Boundary terms in a cluster bound for the Kondo–Hubbard model on the two-leg ladder at n = 1

Spin-½ electrons move on an infinite one-dimensional lattice with sites A and B in each cell. Each site i also has a localized spin ½, labelled i′. Each cell's bonds, with the far end's cell offset in brackets, are of two types:
  α (legs): A–A(1), B–B(1), with t = 1
  β (rungs): A–B, with t = 0.7
Each site has three bonds.

  H = −Σ_bonds t T_ij + Σ_sites [(U/2) q_i² + J_K S_i·S_i′],

with T_ij = Σ_σ (c†_iσ c_jσ + h.c.), q_i = n_i − 1 and S_i the spin at i. Here U = 12 and J_K = 4. There is n = 1 electron per site, and e is the ground-state energy per site.

Take the cluster A0 A1 B1 A2, with sites numbered 1 to 4 in that order. Sites are named by position, so B1 is site B of cell 1. Which equalities between the means of equivalent operators raise its lower bound on e most, starting from equal weights?

Bounds are rounded outwards (lower ones down, upper ones up). Gaps and percentages come from the printed numbers.

Averaging a ground state over the lattice's symmetries keeps its energy and gives equivalent terms equal means. All sites are equivalent. So if a cluster operator h has the same total coefficient, for each type of term, as one cell of H, then 2e = ⟨h⟩, which is at least the lowest level λ of h over all sectors of particle number and Sᶻ. Particle–hole symmetry makes a chemical potential unnecessary. A cluster's means refer to the lowest state of h, or to a mixture if there are several. The cluster has the bonds α 12 24, β 23. Equal weights give
  h = −(T_12 + T_24) − 0.7 T_23 + 2(S_1·S_1′ + S_2·S_2′ + S_3·S_3′ + S_4·S_4′) + 3(q_1² + q_2² + q_3² + q_4²),
and e ≥ −3.147818. The largest sector has 346 states. Some of the means that should agree are (uncertified)
  S_1·S_1′ −0.737, S_2·S_2′ −0.719, S_3·S_3′ −0.744;
  q_1² 0.014, q_2² 0.034, q_3² 0.007.

Upper bounds come from trial states. Uncorrelated sites, filled at random so as to minimize just the on-site terms, have energy −3. A Fermi sea among frozen local spins (hardly any net spin) gives e ≤ −1.175434. Matrix-product states of bond dimension 16, 40 and 100 give e ≤ −3.069340, −3.070365 and −3.070379. A gap is the distance from a lower bound to −3.070379, relative to the energy −3 + 3.070379 = 0.070379 gained over the uncorrelated sites.

If operators F and G are equivalent in the lattice, a multiple of F − G may be added to h, and the best one forces ⟨F⟩ = ⟨G⟩. Below, operators are averaged over the permutations generated by (1 4). We write S_ij = ½ c†_i σ c_j + h.c. (σ being the Pauli matrices). For the five types of operator whose means disagree most, among simple ones on up to three orbitals, imposing just the most violated relation gives
  q_2² − q_3², with mean 0.027: e ≥ −3.107639;
  S_2·S_2′ − S_3·S_3′, with mean 0.025: e ≥ −3.127564;
  q_3² S_2·S_2′ − q_2² S_3·S_3′, with mean 0.021: e ≥ −3.106875;
  q_1² S_2·S_2′ − q_2² S_1·S_1′, with mean 0.015: e ≥ −3.092486;
  q_3² S_1·S_1′ − q_1² S_3·S_3′, with mean 0.006: e ≥ −3.143638.
Each step below makes such trials and keeps the best, reoptimizing all coefficients. An arrow is a translation, and ~ another symmetry.
step | F | G | their sites | ⟨F⟩, ⟨G⟩ before | both after | lower bound | its rise as a share of the starting gap
1 | q_1² S_2·S_2′ | q_2² S_1·S_1′ | A0 A1 ~ A1 A0 | 0.0001, −0.015 | −0.006 | −3.092486 | 71%
2 | q_3² S_2·S_2′ | q_2² S_3·S_3′ | B1 A1 ~ A1 B1 | 0.00002, −0.009 | −0.005 | −3.072180 | 26%
3 | S_3′·S_13 | S_1′·S_13 | B1 A0 ~ A0 B1 | 0.090, −0.086 | 0.004 | −3.072076 | 0.1%

Steps 1, 2 and 3 bring in operators that h did not contain. Rounded to three decimals, the final certificate adds to h
  11.951(q_1² S_2·S_2′ − q_2² S_1·S_1′) + 5.996(q_3² S_2·S_2′ − q_2² S_3·S_3′) + 0.001(S_3′·S_13 − S_1′·S_13).
With 0, 1, 2, … electrons the lowest levels are about 12.00, −6.127, −6.136, −6.144, −6.144, −6.144, −6.136, −6.127, 12.00. The proved minimum gives e ≥ −6.144322/2 = −3.072161. A separate certificate, not shown, has less rounded coefficients, and its own minimum over all particle numbers gives −3.072076.

Optimizing the weights of H's terms imposes 4 relations and gives −3.071265. Whole families (on any orbitals, primed or not), with X_ij = Σ_σ (c†_iσ c_jσ + h.c.)(n_i,−σ − ½), add to that:
family | more relations | lower bound | share of that gap closed
+ q_k² S_i·S_j | 9 | −3.070677 | 66%
+ S_i·S_j | 3 | −3.071159 | 12%
+ X_ij | 1 | −3.071228 | 4.2%
+ S_k·S_ij | 1 | −3.071228 | 4.2%
+ the families on up to two orbitals together | 4 | −3.071145 | 14%
+ the families on up to three orbitals together | 14 | −3.070622 | 73%
The single families' largest mismatches at the optimized weights are q_2² S_2′·S_3 −0.00004 against q_3² S_2·S_3′ −0.001; S_2′·S_3 0.005 against S_2·S_3′ 0.004; X_31 0.054 against X_13 −0.054; S_3′·S_13 0.086 against S_1′·S_13 −0.082.
The last row took 0.9 s from a warm start, and the three chosen relations reach 98% of its gain over their starting point.

Result: −3.070622 ≤ e ≤ −3.070379, a gap of 0.35%. The lower bound comes from adding the families on up to three orbitals together, by a separate certificate that is not shown.